A moment bootstrap for the Hubbard model on the triangular lattice at n = 7/4

Spin-½ electrons move on an infinite two-dimensional lattice. The bond vectors, in the lattice basis, are (1,0), (0,1), (1,1). Each site has six bonds.

  H = −Σ_bonds t T_ij + Σ_sites U d_i,

with T_ij = Σ_σ (c†_iσ c_jσ + h.c.), n_i = n_i↑ + n_i↓ and d_i = n_i↑ n_i↓. Here t = 1 and U = 5. There are n = 7/4 electrons per site, and e is the ground-state energy per site. Which families of operators raise the lower bound on e most?

Bounds on e are rounded outwards (lower ones down, upper ones up), and a tiny safety margin can shift even round values. Gaps and percentages come from the rounded bounds.

For any operators O_a, the matrix ⟨O_a† O_b⟩ is positive semidefinite. The expectation values (moments) of a ground state averaged over the symmetries of H obey this. So the least energy of all symmetric moments that do, and that have the given density, is a lower bound, which a sum of squares certifies. Sites are named by position, so 10 is the site at (1,0). The equation of motion
  [c↑(11), H] = −[c↑(00) + c↑(01) + c↑(10) + c↑(12) + c↑(21) + c↑(22)] + 5 n↓(11) c↑(11)
suggests which O to try.

Positive density matrices on single bonds, kept throughout, give e ≥ 2.24999. At that optimum the amplitudes g = ⟨c†_i↑ c_j↑⟩ around a site have Σg² = 6 × 0.125² ≈ 0.094, within Pauli's limit ⟨n↑⟩(1 − ⟨n↑⟩) = 0.875 × 0.125 ≈ 0.109. Operators are taken from windows: those of radius 0 to 3, counted in bonds, around the site 00 hold 1, 7, 19 and 37 sites. Taking as O every c_i and c†_i in the largest window gives 3.05351. That optimum has Σg² = 6 × 0.058² ≈ 0.020. The site is empty, spin up, spin down or doubly occupied with probabilities 0, 0.125, 0.125 and 0.750, for which Cauchy–Schwarz allows 0.125(√0 + √0.750)² ≈ 0.094. Adding b_iσ = (2n_i,−σ − 1)c_iσ gives 3.06183. With windows of radius 0, 1, 2 and 3 this bound is 2.24999, 2.99999, 3.04010 and 3.06183.

Upper bounds come from trial states. Uncorrelated sites, filled at random so as to minimize just the on-site terms, have energy 3.75. A Hartree–Fock state (local spins up to 0.12, a net spin of 0.12 per site) gives e ≤ 3.14215. Separate strips holding 5/6 of the bonds, in matrix-product states of bond dimension 50, give e ≤ 3.17698. A gap is the distance from a lower bound to 3.14215, relative to the energy 3.75 − 3.14215 = 0.60785 gained over the uncorrelated sites.

Each round now tries every remaining family and keeps the best. One-site operators fill the window of radius 2, and the others that of radius 1, which has 12 bonds. Here a pair i, j is a bond; a triple i, j, k is any three connected sites; l is two bonds from i; ñ_i = n_i − 1; S is the spin. Adjoints and all spin components are included. The 4-site ρ is the density matrix of the sites 00 01 10 11. A ground state also has ⟨[H, O]⟩ = 0, which is tried for number-conserving O of low degree whose equation needs no new moments. Each entry is the rise of the rounded lower bound, in percent of the distance 0.08032 from 3.06183 to the upper bound, and 0 stands for anything under 0.05.
family | new moments at first | round 1 | round 2 | round 3 | round 4 | round 5 | round 6
{n_i, n_i², S_i, c†_i c_j} | 77 | 0 | 0 | 0.2 | 0.2 | 0.3 | 0.1
{c_i c_i, c_i c_j} | 30 | 0 | 0 | 0 | 0 | 0.2 | 0
ñ_i c_j | 78 | 0.8 | 0.3 | 0.7 | 0.7 | kept | kept
S_i c_j | 88 | 4.1 | kept | kept | kept | kept | kept
c†_i c_j c_j | 79 | 0 | 0 | 0.5 | 0.2 | 0.1 | 0.4
S_i S_j | 16 | 0 | 0 | 0 | 0 | 0 | 0
S_i b_j | 88 | 4.1 | 0.1 | 0.8 | kept | kept | kept
ñ_i ñ_j c_k | 466 | 0 | 0 | 0 | 0 | 0.5 | 1.1
S_i c_l | 107 | 3.0 | 3.6 | kept | kept | kept | kept
4-site ρ | 261 | 0 | 0.1 | 0.6 | 0.4 | 0.6 | kept
⟨[H, O]⟩ = 0 | 0 | no equations | no equations | no equations | no equations | no equations | no equations
Once S_i c_l is in, the gain from S_i b_j grows from 0.1% to 0.8%. Once 4-site ρ is in, the gain from ñ_i ñ_j c_k grows from 0.5% to 1.1%. Most of what S_i b_j offered in round 1 is also supplied by S_i c_j.

In the ladder each row adds to those above it. The last columns are some uncertified means at one optimum. Sums and limits use their unrounded values.
added | moments | largest matrix | seconds for this solve alone | lower bound | gap | T_ij | S_i·S_j | Σg² | its Cauchy–Schwarz limit
bonds only | 10 | 4 | <0.1 | 2.24999 | 147% | 0.500 | 0.000 | 0.094 | 0.094
c_i | 24 | 37 | <0.1 | 3.05351 | 15% | 0.232 | −0.019 | 0.020 | 0.094
b_i | 52 | 74 | 0.2 | 3.06183 | 13% | 0.229 | −0.022 | 0.020 | 0.094
S_i c_j | 140 | 98 | 0.5 | 3.06512 | 13% | 0.228 | 0.003 | 0.020 | 0.094
S_i c_l | 242 | 116 | 1 | 3.06805 | 12% | 0.228 | 0.001 | 0.019 | 0.097
S_i b_j | 380 | 140 | 2 | 3.06867 | 12% | 0.227 | 0.002 | 0.019 | 0.097
ñ_i c_j | 506 | 164 | 2 | 3.06926 | 12% | 0.227 | 0.002 | 0.019 | 0.097
4-site ρ | 704 | 164 | 4 | 3.06978 | 12% | 0.227 | 0.002 | 0.019 | 0.098
ñ_i ñ_j c_k | 1213 | 227 | 17 | 3.07069 | 12% | 0.227 | 0.003 | 0.019 | 0.099
all the others at once | 1466 | 251 | 18 | 3.07126 | 12% | 0.227 | 0.003 | 0.019 | 0.099

From the bound 3.07069 after round 6, leaving out c_i costs 0.02446; b_i costs 0.01067; S_i c_l costs 0.00367; 4-site ρ costs 0.00101; ñ_i ñ_j c_k costs 0.00091; S_i c_j costs 0.00080; ñ_i c_j costs 0.00061; S_i b_j costs 0.00035.

The gap 0.07089 of the best bound splits among the terms of H by the difference of their uncertified means:
term | coefficient per site | mean in the bound | in the best trial state | part of the gap
d_i | 5 | 0.7506 | 0.7500 | −0.003
T_ij | −3 | 0.2272 | 0.2026 | 0.074

Result: 3.07126 ≤ e ≤ 3.14215, a gap of 12%.